Classical Heisenberg spins on the fluorite lattice, with J₁, J₂ and J₃′

The infinite fluorite lattice has sites (0,0,0) of type A and (1,1,−1), (1,1,1) of type B, repeated with periods (2,2,0), (2,0,2) and (0,2,2), with metric R² = x² + y² + z². Each site has a classical unit vector S in three dimensions, and H = Σ J Sᵢ·Sⱼ, counting each pair once, with couplings labelled by symmetry class.

class | R² | example | pairs per site
1 | 3 | (0,0,0) to (1,1,1), A–B | 8/3
2 | 4 | (−1,1,1) to (1,1,1), B–B | 2
3′ | 8 | (0,0,0) to (2,2,0), A–A | 2

Bound the ground-state energy per site, E₀, for (J₁, J₂, J₃′) = (−3, 1, 1), (−20, 12, 1), (2, 1, 2) and (12, 2, 11).

Decimal bounds are rounded outwards (lower ones down, upper ones up). Gaps come from the printed bounds.

The Luttinger–Tisza method relaxes |S| = 1 on every site to ⟨|S|²⟩ = 1 on average. The energy is then a quadratic form in Fourier modes, so E₀ ≥ min λ(k), where λ is the lowest eigenvalue of Λ = ½ Σ J e^(ik·r), summed over the separations r from one sublattice to another. Here k·r = ux + vy + wz, and the sublattices are those of (0,0,0), (1,1,1) and (1,1,−1). The nonzero upper entries are
Λ₁₁ = 2J₃′(cos 2u cos 2v + cos 2u cos 2w + cos 2v cos 2w)
Λ₁₂ = 2J₁(cos u cos v cos w − i sin u sin v sin w)
Λ₁₃ = 2J₁(cos u cos v cos w + i sin u sin v sin w)
Λ₂₃ = J₂(cos 2u + cos 2v + cos 2w)

Symmetric points of the zone, with some exact eigenvalues, are:
k₁ = (0°, 0°, 0°): −3J₂, and two more
k₂ = (90°, 0°, 0°): −2J₃′, −J₂, J₂
k₃ = (90°, 45°, 0°): −2J₃′, 0 (×2)
k₄ = (45°, 45°, 45°): 0, and two more

For (−3, 1, 1), in terms of each class's mean C = ⟨Sᵢ·Sⱼ⟩, the energy per site is E = −8C₁ + 2C₂ + 2C₃′ ≥ −12. A squared sum of the spins a, b, c, … of a cluster is never negative, and averaging it over the cluster's symmetry images constrains these means. Brackets give the classes of its pairs. Elaborate squares can do better than simple ones, but are listed only where they match the best bound from λ.
On the rhombus a (1,1,−1), b (0,0,0), c (2,2,0), d (1,1,1) [ab, ac, bd, cd in class 1; ad in 2; bc in 3′], ⟨|b + c − a − d|²⟩ = 4 − 8C₁ + 2C₂ + 2C₃′, so L₁ = 2 − 4C₁ + C₂ + C₃′ ≥ 0. So E + 4 = 2L₁ ≥ 0.
In floating point, λ = −4.1168, −2, −2, −4.2426 at the symmetric points. The least found is −4.2426, at k₄. That is weaker than the bound so far. The eigenvector at (45°, 45°, 45°) would need |S|² = (3/2, 3/4, 3/4) on the sublattices.
Lyons and Kaplan fix ⟨|S|²⟩ on each type of site, so a shift of Λ’s diagonal that sums to zero costs unit spins nothing. Adding 2 on A and −1 on B lifts the least λ to −4, at k₁ and k₄.
Collinear spins at azimuth k·r + φ on the site at r (one φ for each sublattice), with k = (0°, 0°, 0°), φ = (0°, 0°, 0°), all at polar angle 90° (as whenever none is given), have C = (1, 1, 1) and E = −4. So E₀ = −4. Relative to the size of the upper bound, the gaps were 200% (bonds) and 0 (squares).

For (−20, 12, 1), E = −(160/3)C₁ + 24C₂ + 2C₃′ ≥ −238/3.
On the triangle a (0,0,0), b (−1,1,1), c (1,1,1) [ab, ac in 1; bc in 2], L₂ = ⟨|b + c − a|²⟩ = 3 − 4C₁ + 2C₂ ≥ 0. So E + 38 = (8/3)L₁ + (32/3)L₂ + (2/3)(1 − C₃′) ≥ 0.
Here λ = −37.5235, −12, −2, −28.2843 at the symmetric points. The least found is −37.5235, at k₁. A grid of N steps along each reciprocal period misses at most B(2π/N)²/8, where B sums bounds on Λ's second derivatives in those phases. With B = 54, the grids N = 8, 64, 8192 (refined only where needed, in interval arithmetic) each have the least λ = −37.5235, and so prove E₀ ≥ −41.7, −37.589, −37.5236, in 0.2 s. The eigenvector at (0°, 0°, 0°) would need |S|² = (1.88, 0.56, 0.56) on the sublattices.
Adding 18/11 on A and −9/11 on B lifts the least λ to −405/11, at k₁. With B = 54, the grid N = 8192 has the least λ = −405/11, and so proves E₀ ≥ −36.8182, in 0.2 s.
Coplanar spins with k = (0°, 0°, 0°), φ = (0°, 56.3°, −56.3°) have C = (0.554844, −0.384295, 1) and E ≤ −36.8147. So −36.8182 ≤ E₀ ≤ −36.8147. The gaps were 115% (bonds), 3.2% (squares), 1.9% (Luttinger–Tisza) and 0.0095% (Lyons–Kaplan).

For (2, 1, 2), E = (16/3)C₁ + 2C₂ + 4C₃′ ≥ −34/3.
On the sites of L₁, ⟨|a + b + c + d|²⟩ = 4 + 8C₁ + 2C₂ + 2C₃′, so L₃ = 2 + 4C₁ + C₂ + C₃′ ≥ 0.
On the centred tetrahedron a (0,0,0), b (2,2,0), c (1,1,1), d (2,0,2), e (0,2,2) [ac, bc, cd, ce in 1; ab, ad, ae, bd, be, de in 3′], L₄ = ⟨|a + b + c + d + e|²⟩ = 5 + 8C₁ + 12C₃′ ≥ 0. So E + 62/15 = (4/5)L₃ + (4/15)L₄ + (6/5)(1 + C₂) ≥ 0.
Here λ = −3, −4, −4, −2.8284 at the symmetric points. The least found is −4, at k₂ and k₃. With B = 45/2, the grids N = 8, 64, 256 each have the least λ = −4, and so prove E₀ ≥ −5.8, −4.028, −4.0017, in 5 s. The eigenvector at (90°, 30°, 0°) would need |S|² = (3, 0, 0) on the sublattices.
Adding 2/3 on A and −1/3 on B lifts the least λ to −10/3, at k₁, k₂ and k₃. With B = 45/2, the grid N = 256 has the least λ = −10/3, and so proves E₀ ≥ −3.3351, in 7 s.
Collinear spins with k = (135°, 45°, −45°), φ = (0°, 45°, −45°) have C = (−1/2, 0, 0) and E = −8/3. Coplanar spins with k = (0°, 0°, 90°), φ = (0°, 180°, 0°) and polar angles (90°, 0°, 180°) have C = (0, −1, −1/3) and E = −10/3. So −3.3351 ≤ E₀ ≤ −10/3. The gaps were 240% (bonds), 24% (squares), 20% (Luttinger–Tisza) and 0.053% (Lyons–Kaplan, all from the grid and rounding).

For (12, 2, 11), E = 32C₁ + 4C₂ + 22C₃′ ≥ −58.
On the sites of L₄, ⟨|a + b + 2c + d + e|²⟩ = 8 + 16C₁ + 12C₃′, so L₅ = 2 + 4C₁ + 3C₃′ ≥ 0. So E + 17 = 4L₃ + L₄ + 2L₅ ≥ 0.
Here λ = −9.2990, −22, −22, −16.9706 at the symmetric points. The least found is −22, at k₂ and k₃. That is weaker than the bound so far. The eigenvector at (90°, 15°, 0°) would need |S|² = (3, 0, 0) on the sublattices.
Adding 8 on A and −4 on B lifts the least λ to −16, at k₄. With B = 126, the grid N = 8192 has the least λ = −16, and so proves E₀ ≥ −16.0001, in 7 s.
Collinear spins with k = (45°, 45°, 45°), φ = (0°, −135°, 135°) have C = (−1/2, 0, 0) and E = −16. So −16.0001 ≤ E₀ ≤ −16. The gaps were 263% (bonds), 6.3% (squares) and 0.00063% (Lyons–Kaplan, all from the grid and rounding).